The scattering length of the finite-range potential r in the s wave, bounded by its Born series

In the continuum in three dimensions, H = −∇² + g v(r) (ħ = 1, mass ½), with v(r) = r for r < 1 and v = 0 beyond. At zero energy and ℓ = 0 the radial function R approaches 1 − a/r. How tightly do N Born terms confine a at g = 5 and g = −3.1, and what changes with ℓ = 1?

Bounds are rounded outwards (lower ones down, upper ones up), as is the limit on the eigenvalues x, but coefficients in formulas go to the nearest. Percentages, except shares of μ, come from the printed numbers.

Expand R = Σ(−g)ⁿfₙ from the free solution f₀ = 1. Later orders are bounded and solve −fₙ₊₁″ − 2fₙ₊₁′/r = v fₙ with fₙ₊₁′(1) = −fₙ₊₁(1). Then a = m₀g − m₁g² + m₂g³ − …, with mₙ = fₙ₊₁(1).

v f₀ = r
f₁ = 1/3 − r³/12
m₀ = 1/4 = 0.25
v f₁ = r/3 − r⁴/12
f₂ = 7/72 − r³/36 + r⁶/504
m₁ = 1/14 ≈ 0.07142857
v f₂ = 7r/72 − r⁴/36 + r⁷/504
f₃ = 127/4536 − 7r³/864 + r⁶/1512 − r⁹/45360
m₂ = 23/1120 ≈ 0.02053571
v f₃ = 127r/4536 − 7r⁴/864 + r⁷/1512 − r¹⁰/45360
f₄ = 137/17010 − 127r³/54432 + r⁶/5184 − r⁹/136080 + r¹²/7076160
m₃ = 43/7280 ≈ 0.005906593
m₄ = 5541/3261440, m₅ = 309/632320

These are moments of a positive measure μ on the eigenvalues x of the Birman–Schwinger kernel K = √v (−∇²)⁻¹ √v, and a = ∫ g dμ/(1 + gx). Here Tr K = 1/3 ≈ 0.33333 and Tr K² = 1/12 ≈ 0.083333, which exceeds each x², so 0 < x < 1/3.4. For g > −3.4, Jensen's inequality for dμ shows that (g/4)/(1 + 2g/7) is below a for repulsion and above it for attraction. For x dμ it gives a ≤ g/4 − (g²/14)/(1 + 23g/80). For (1 − 3.4x)dμ, whose mean is (m₁ − 3.4m₂)/(m₀ − 3.4m₁) = 9/40, it gives a ≥ (10g/329)/(1 + 9g/40) + (289g/1316)/(1 + 5g/17). With m₀m₂ − m₁² = 1/31360, m₀m₃ − m₁m₂ = 1/101920 and m₁m₃ − m₂² = 3/16307200, the two-point Gauss rule sharpens the first formula to (g/4 + g²/182)/(1 + 4g/13 + 3g²/520). Decimals are shown rounded, while these formulas, the Born sums and the bounds use unrounded ones. The tables use such rules for N moments, fixing nodes at the ends of the range as needed (Radau, Lobatto), and gaps are relative to a as found by direct integration.

At g = 5 the series diverges, its radius being below m₀/m₁ ≈ 3.500:
N | Born sum | lower | upper | gap
1 | 1.250 | 0.505 | 1.250 | 144%
2 | −0.5357 | 0.5147 | 0.528 | 2.6%
3 | 2.031 | 0.5159 | 0.51740 | 0.29%
4 | −1.660 | 0.5171530 | 0.51729 | 0.026%
Direct integration (uncertified) gives 0.5171551, so the upper bound has 98% of the slack at N = 4. The hard sphere's a ≤ 1 beats the upper bound up to N = 1.

At g = −3.1 the sector has no bound state, since 3.1 < 3.4:
N | Born sum | lower | upper | gap
1 | −0.7750 | −8.79 | −0.77 | 113%
2 | −1.461 | −8.56 | −6.78 | 25%
3 | −2.073 | −8.03 | −7.086 | 13%
4 | −2.619 | −7.29 | −7.10851 | 2.6%
5 | −3.105 | −7.1100 | −7.1086468 | 0.019%
6 | −3.539 | −7.108676 | −7.108649444 | 0.00037%
Direct integration (uncertified) gives −7.108649455, so the four-term sum misses by 63% and the Gauss rule by 0.0020%.

With ℓ = 1, R approaches r − a/r², R/r = Σ(−g)ⁿfₙ, f₀ = 1 and −fₙ₊₁″ − 4fₙ₊₁′/r = v fₙ with fₙ₊₁′(1) = −3fₙ₊₁(1):
v f₀ = r
f₁ = 1/9 − r³/18
m₀ = 1/18 ≈ 0.05555556
v f₁ = r/9 − r⁴/18
f₂ = 1/108 − r³/162 + r⁶/972
m₁ = 1/243 ≈ 0.004115226
v f₂ = r/108 − r⁴/162 + r⁷/972
f₃ = 19/26244 − r³/1944 + r⁶/8748 − r⁹/104976
m₂ = 11/34992 ≈ 0.0003143576
v f₃ = 19r/26244 − r⁴/1944 + r⁷/8748 − r¹⁰/104976
f₄ = 211/3779136 − 19r³/472392 + r⁶/104976 − r⁹/944784 + r¹²/18895680
m₃ = 19/787320 ≈ 0.00002413250
Now Tr K = 1/9 ≈ 0.11111 and Tr K² = 1/162 ≈ 0.0061728, so 0 < x < 1/12.7. For g > −12.7, (1024g/163593)/(1 + 43g/1152) + (16129g/327186)/(1 + 10g/127) ≤ a ≤ g/18 − (g²/243)/(1 + 11g/144). At g = 5 that is 0.203228 ≤ a ≤ 0.203332, around the integrated 0.20329505, a gap of 0.051% instead of 0.29%. The Gauss rule (g/18 + g²/1215)/(1 + 4g/45 + g²/1080) gives a ≥ 0.20329477. Numerically, the largest x is 1/13.01 instead of 1/3.477, and its share of μ 96% instead of 99%.